Exactly solvable pieces for the SU(3) Heisenberg model on a 2/7-depleted body-centred cubic lattice, J = (1, 1/3, 1/2, 2/3)

SU(3) spins, each with three colours, sit on an infinite body-centred cubic lattice with 2/7 of its sites removed. Its 3D cell has five sites (A, B1, B2, C1, C2), and C1(−1,0,0) is C1 shifted by (−1,0,0) cells. Each cell's 13 bonds form four symmetry classes:
class 1, J₁ = 1: A–C1, A–C1(−1,0,0), A–C1(0,1,0), A–C2, A–C2(1,0,0), A–C2(0,−1,0) (making sheets)
class 2, J₂ = 1/3: B1–B2, B1–B2(1,0,0), B1–B2(0,−1,0) (making sheets)
class 3, J₃ = 1/2: A–B1, A–B2(1,0,1) (making three-site paths)
class 4, J₄ = 2/3: B1–C1(−1,0,−1), B2–C2 (making dimers)
H = Σ J Pᵢⱼ counts each bond once, and Pᵢⱼ swaps two sites' colours. Bound the ground-state energy per site, e.

Decimal bounds are rounded outwards (lower ones down, upper ones up). Gaps and percentages come from the printed numbers.

Let pₖ be the mean of ⟨P⟩ over class k. The classes have 6/5, 3/5, 2/5 and 2/5 bonds per site, so e = (6/5)p₁ + (1/5)p₂ + (1/5)p₃ + (4/15)p₄. An operator inequality on a small piece, averaged over its symmetry copies, constrains p₁, p₂, p₃ and p₄ in any state. Minimizing e under such constraints gives a lower bound. A piece's sites are numbered as listed. The sum C of all swaps within a set equals Σ (column − row) over the boxes of its Young diagram, which has at most three rows, and subsets' diagrams combine by the Littlewood–Richardson rule. Diagrams are given by row lengths, in the order of the C terms.

Single bonds allow −1 ≤ p₁, p₂, p₃, p₄ ≤ 1, so e ≥ −28/15, with the optimum p = (−1, −1, −1, −1).

Stars.
(a) On the four-arm star {C1, A, A(1,0,0), A(0,−1,0), B1(1,0,1)}, P₁₂+P₁₃+P₁₄+P₁₅ = C(1…5) − C(2…5) has minimum −2, at [2,2,1] [2,2] (C = −2, 0) and [3,1,1] [3,1] (C = 0, 2), and next −1, at [4,1] [4] (C = 5, 6). Its bonds 1–2, 1–3, 1–4 (class 1) and 1–5 (class 4) give 3p₁ + p₄ ≥ −2, which the last optimum's −4 violates.
(b) On the five-arm star {B1, A, B2, B2(1,0,0), B2(0,−1,0), C1(−1,0,−1)}, P₁₂+P₁₃+P₁₄+P₁₅+P₁₆ = C(1…6) − C(2…6) has minimum −2, at [3,2,1] [3,2] (C = 0, 2) and [4,1,1] [4,1] (C = 3, 5), and next −1, for example at [2³] [2,2,1] (C = −3, −2). Its bonds 1–3, 1–4, 1–5 (class 2), 1–2 (class 3) and 1–6 (class 4) give 3p₂ + p₃ + p₄ ≥ −2, which the last optimum's −5 violates.
(c) On the six-arm star {A, C1, C2, C1(−1,0,0), C1(0,1,0), C2(1,0,0), C2(0,−1,0)}, P₁₂+P₁₃+P₁₄+P₁₅+P₁₆+P₁₇ = C(1…7) − C(2…7) has minimum −2, at [3,3,1] [3,3] (C = 1, 3), [4,2,1] [4,2] (C = 3, 5) and [5,1,1] [5,1] (C = 7, 9), and next −1. Its six bonds of class 1 give 6p₁ ≥ −2, which the last optimum's −6 violates.
(d) On the eight-arm star {A, B1, C1, C2, C1(−1,0,0), C1(0,1,0), C2(1,0,0), C2(0,−1,0), B2(1,0,1)}, P₁₂+P₁₃+P₁₄+P₁₅+P₁₆+P₁₇+P₁₈+P₁₉ = C(1…9) − C(2…9) has minimum −2, at [4,4,1] [4,4] (C = 6, 8), [5,3,1] [5,3] (C = 8, 10), [6,2,1] [6,2] (C = 12, 14) and others, and next −1. Its bonds 1–3, 1–4, 1–5, 1–6, 1–7, 1–8 (class 1) and 1–2, 1–9 (class 3) give 6p₁ + 2p₃ ≥ −2, which the last optimum's −8 violates.
By (a), (b), (c) and (d), e = (1/5)(3p₁ + p₄) + (1/15)(3p₂ + p₃ + p₄) + (1/30)(6p₁) + (1/15)(6p₁ + 2p₃) ≥ −2/5 − 2/15 − 1/15 − 2/15 = −11/15, now at p = (−1/3, −1/3, 0, −1).

Complete multipartite pieces.
(e) On the square {A, B2, B1, C2} (opposite corners first), P₁₃+P₁₄+P₂₃+P₂₄ = C(1…4) − C(3,4) − C(1,2) has minimum −2, at [2,1,1] [2] [1,1] (C = −2, 1, −1) and [2,2] [2] [2] (C = 0, 1, 1), up to swapping like groups of sites, and next 0, for example at [2,1,1] [1,1] [1,1] (C = −2, −1, −1). Its bonds 1–4 (class 1), 2–3 (class 2), 1–3 (class 3) and 2–4 (class 4) give p₁ + p₂ + p₃ + p₄ ≥ −2, which the last optimum's −5/3 satisfies.
They gain nothing, as p = (−1/3, −1/3, 0, −1) still satisfies both inequalities kept for these pieces. The other is 4p₁ ≥ −2, from equal weights on the square {A, A(1,0,0), C1, C2(1,0,0)} (opposite corners first).

Trial states give upper bounds.
A group of n sites, antisymmetrized in n colours, has P = −1 inside. Between groups of n and m sites with s colours in common, ⟨P⟩ = s/(nm).
Colour {A, C2(1,0,0)} with 1,2, {B1, B2(1,0,0)} with 1,2, {B2, C2} with 1,3, {C1, A(1,0,0)} with 2,3 and {B1(0,0,1), C1(−1,0,0)} with 1,3, and repeat by (2,1,0), (1,0,1) and (0,1,0). Then p₁ = (2 × (−1) + 10 × 1/4)/12 = 1/24, p₂ = (−1 + 4 × 1/4 + 1/2)/6 = 1/12, p₃ = (3 × 1/4 + 1/2)/4 = 5/16 and p₄ = (2 × (−1) + 1/4 + 1/2)/4 = −5/16, so e ≤ 11/240 < 0.0459.
Colour {A, C1, C1(−1,0,0)} with 1,2,3, {B1, B1(1,0,0), B2(1,0,0)} with 1,2,3, {B2, B1(−1,0,0), B2(−1,0,0)} with 1,2,3, {C2, A(0,1,0), C2(0,1,0)} with 1,2,3 and {A(0,0,1), C2(0,0,1), C1(−1,0,1)} with 1,2,3, and repeat by (1,2,0), (1,0,1) and (1,−1,0). Then p₁ = (6 × (−1) + 12 × 1/3)/18 = −1/9, p₂ = (4 × (−1) + 5 × 1/3)/9 = −7/27, p₃ = 1/3 and p₄ = 1/3, so e ≤ −4/135 < −0.0296.
Random colours have e = 28/45, and the second state gains 88/135 on that.

Each row keeps the pieces above it, except in the last column. Gaps run from the exact fractions above to the −4/135 of the second state, relative to that gain.
pieces added | inequalities kept for these pieces (the strongest for each left side) | e ≥ | gap | e ≥ from these and single bonds
single bonds | 8 | −1.8667 | 282% | −1.8667
stars | 20 | −0.7334 | 108% | −0.7334
complete multipartite pieces | 2 | −0.7334 | 108% | −0.9667
The last column also rests on:
  for complete multipartite pieces, e = (1/15)p₄ + (1/5)(p₁ + p₂ + p₃ + p₄) + (1/4)(4p₁) ≥ −1/15 − 2/5 − 1/2 = −29/30
Of the inequalities kept in all rows together, 16 aren't printed above, as no bound in the table needs them.

So −0.7334 ≤ e ≤ −0.0296. The second state leaves slack 2 in (a), 17/9 in (b), 4/3 in (c) and 2 in (d). Multiplied by 1/5, 1/15, 1/30 and 1/15, that is 57%, 18%, 6% and 19% of the gap of 19/27. With e ≤ −4/135, single bonds and the lettered inequalities force −0.334 ≤ p₁ ≤ 0.365.

Varying J₂ alone also uses:
  3p₂ + p₃ ≥ −2, from equal weights on the four-arm star {B1, A, B2, B2(1,0,0), B2(0,−1,0)}
  3p₂ + p₄ ≥ −2, from equal weights on the four-arm star {B1, B2, B2(1,0,0), B2(0,−1,0), C1(−1,0,−1)}
The bound is then a broken line:
J₂ | optimal p | e ≥
0 to 4/3 | (−1/3, −1/3, 0, −1) | −2/3 − (1/5)J₂
4/3 to 2 | (−1/3, −2/3, 0, 0) | −2/5 − (2/5)J₂